Casimir bounds for a Heisenberg magnet on a tree of ten sites

Site i has spin sᵢ and spin vector Sᵢ (ħ = 1). Enclose the lowest eigenvalue E₀ of
  (a) H = S₁·S₂ + S₂·S₃ + S₃·S₄ + 5S₃·S₅ + S₄·S₆ + S₅·S₇ + 4S₅·S₈ + S₈·S₉ + 5S₉·S₁₀, with spin 1/2 on sites 1, 3, 5, 6, 8 and 10; 3/2 on sites 2, 4, 7 and 9
  (b) H = 4S₁·S₂ + S₂·S₃ + S₃·S₄ + S₃·S₅ + 4S₄·S₆ + 4S₅·S₇ + 4S₅·S₈ + 2S₈·S₉ + 4S₉·S₁₀, with all spins 1/2
  (c) H = S₁·S₂ + 3S₂·S₃ + 3S₃·S₄ + S₃·S₅ + S₄·S₆ + 3S₅·S₇ + 4S₅·S₈ + 4S₈·S₉ + S₉·S₁₀, with spin 1 on sites 1, 3, 6, 7 and 8; 1/2 on sites 2, 4, 5, 9 and 10

Bounds are rounded outwards (lower ones down, upper ones up). Percentages come from the rounded numbers as printed.

(a) Giving each term its own lowest eigenvalue, E₀ ≥ −41/2. Larger blocks can do better, and the addition of angular momenta solves some of them.

If the spins of two groups of sites add up to p ≥ q, the scalar product of their spin vectors is at least −q(p + 1). Allowing stars (a site with some of its neighbours), write H as the sum of the left sides in
  S₁·S₂ ≥ −(1/2)·(5/2) = −5/4
  S₄·S₆ ≥ −5/4
  4S₉·S₁₀ ≥ −4·(1/2)·(5/2) = −5
  S₃·(S₂ + S₄ + S₅) ≥ −(1/2)·(9/2) = −9/4
  3S₅·(S₃ + S₈) ≥ −3·(1/2)·2 = −3
  S₅·(S₃ + S₇ + S₈) ≥ −(1/2)·(7/2) = −7/4
  S₉·(S₈ + S₁₀) ≥ −1·(5/2) = −5/2
The shared terms add up: 4 + 1 = 5 for S₉·S₁₀; 1 + 3 + 1 = 5 for S₃·S₅; 3 + 1 = 4 for S₅·S₈. So E₀ ≥ −17.

For an upper bound, take the state with
  S₁ and S₂ coupled to spin 1 up, with scalar product −5/4 and ⟨S₁ᶻ⟩ = −1/4, ⟨S₂ᶻ⟩ = 5/4
  S₁₀ and S₉ coupled to spin 1 up, with scalar product −5/4 and ⟨S₉ᶻ⟩ = 5/4, ⟨S₁₀ᶻ⟩ = −1/4
  S₃ + S₈ (spin 1) and S₅ coupled to spin 1/2 down, with scalar product −1 and ⟨S₃ᶻ⟩ = ⟨S₈ᶻ⟩ = −1/3, ⟨S₅ᶻ⟩ = 1/6
  S₆ and S₄ coupled to spin 1 up, with scalar product −5/4 and ⟨S₄ᶻ⟩ = 5/4, ⟨S₆ᶻ⟩ = −1/4
  S₇ᶻ = −3/2
The moments follow from a rule: if spins p and q are coupled to total spin S with Sᶻ = S, the first has the mean z component [S(S+1) + p(p+1) − q(q+1)]/(2S + 2). In a group of sites at its largest spin p, Sᵢ acts as sᵢ/p times the group's spin, and an inner bond gives sᵢsⱼ. A bond between separate factors of the state gives ⟨Sᵢᶻ⟩⟨Sⱼᶻ⟩. This gives ⟨H⟩ = −5/4 + (5/4)·(−1/3) + (−1/3)·(5/4) + 5·(−1/2) − 5/4 + (1/6)·(−3/2) + 4·(−1/2) + (−1/3)·(5/4) + 5·(−5/4) = −59/4 = −14.75.

Hence −17 ≤ E₀ ≤ −14.75, a gap of 15% of the trial energy's depth below the spectrum's mean (at 0). Numerically (uncertified) E₀ ≈ −15.8927, so the upper bound has 51% of the slack.

(b) Term by term, E₀ ≥ −75/4.

Allowing stars, write H as the sum of the left sides in
  3S₁·S₂ ≥ −3·(1/2)·(3/2) = −9/4
  3S₄·S₆ ≥ −9/4
  2S₉·S₁₀ ≥ −2·(1/2)·(3/2) = −3/2
  S₂·(S₁ + S₃) ≥ −(1/2)·2 = −1
  S₄·(S₃ + S₆) ≥ −1
  3S₅·(S₇ + S₈) ≥ −3
  S₅·(S₃ + S₇ + S₈) ≥ −5/4
  2S₉·(S₈ + S₁₀) ≥ −2·(1/2)·2 = −2
Here 3 + 1 = 4 for S₁·S₂, S₄·S₆, S₅·S₇, S₅·S₈; 2 + 2 = 4 for S₉·S₁₀. So E₀ ≥ −57/4 = −14.25.

For an upper bound, take the state with
  S₇ + S₈ (spin 1) and S₅ coupled to spin 1/2 up, with scalar product −1 and ⟨S₅ᶻ⟩ = −1/6, ⟨S₇ᶻ⟩ = ⟨S₈ᶻ⟩ = 1/3
  the singlets S₁·S₂ = S₄·S₆ = S₉·S₁₀ = −3/4
  S₃ᶻ = 1/2
This gives ⟨H⟩ = 4·(−3/4) + (1/2)·(−1/6) + 4·(−3/4) + 4·(−1/2) + 4·(−1/2) + 4·(−3/4) = −157/12 ≤ −13.0833.

Hence −14.25 ≤ E₀ ≤ −13.0833, a gap of 8.9% of the trial energy's depth below the spectrum's mean (at 0). Numerically E₀ ≈ −13.3793, so the lower bound has 75% of the slack.

(c) Term by term, E₀ ≥ −83/4.

Allowing stars, write H as the sum of the left sides in
  2S₈·S₉ ≥ −2
  S₂·(S₁ + S₃) ≥ −(1/2)·3 = −3/2
  S₃·(S₂ + S₄) ≥ −1·2 = −2
  S₃·(S₂ + S₄ + S₅) ≥ −1·(5/2) = −5/2
  S₄·(S₃ + S₆) ≥ −3/2
  3S₅·(S₇ + S₈) ≥ −3·(1/2)·3 = −9/2
  S₈·(S₅ + S₉) ≥ −2
  S₉·(S₈ + S₁₀) ≥ −5/4
Here 2 + 1 + 1 = 4 for S₈·S₉; 1 + 1 + 1 = 3 for S₂·S₃, S₃·S₄; 3 + 1 = 4 for S₅·S₈. So E₀ ≥ −69/4 = −17.25.

For an upper bound, take the state with
  S₃ and S₂ + S₄ (spin 1) coupled to spin 0, with scalar product −2
  S₇ + S₈ (spin 2) and S₅ + S₉ (spin 1) coupled to spin 1 up, with scalar product −3 and ⟨S₅ᶻ⟩ = ⟨S₉ᶻ⟩ = −1/4, ⟨S₇ᶻ⟩ = ⟨S₈ᶻ⟩ = 3/4
  S₁ᶻ = S₆ᶻ = 1, S₁₀ᶻ = 1/2
This gives ⟨H⟩ = 3·(−1) + 3·(−1) + 3·(−3/4) + 4·(−3/4) + 4·(−3/4) + (−1/4)·(1/2) = −115/8 = −14.375.

Hence −17.25 ≤ E₀ ≤ −14.375, a gap of 20% of the trial energy's depth below the spectrum's mean (at 0). Numerically E₀ ≈ −15.6999, so the lower bound has 54% of the slack.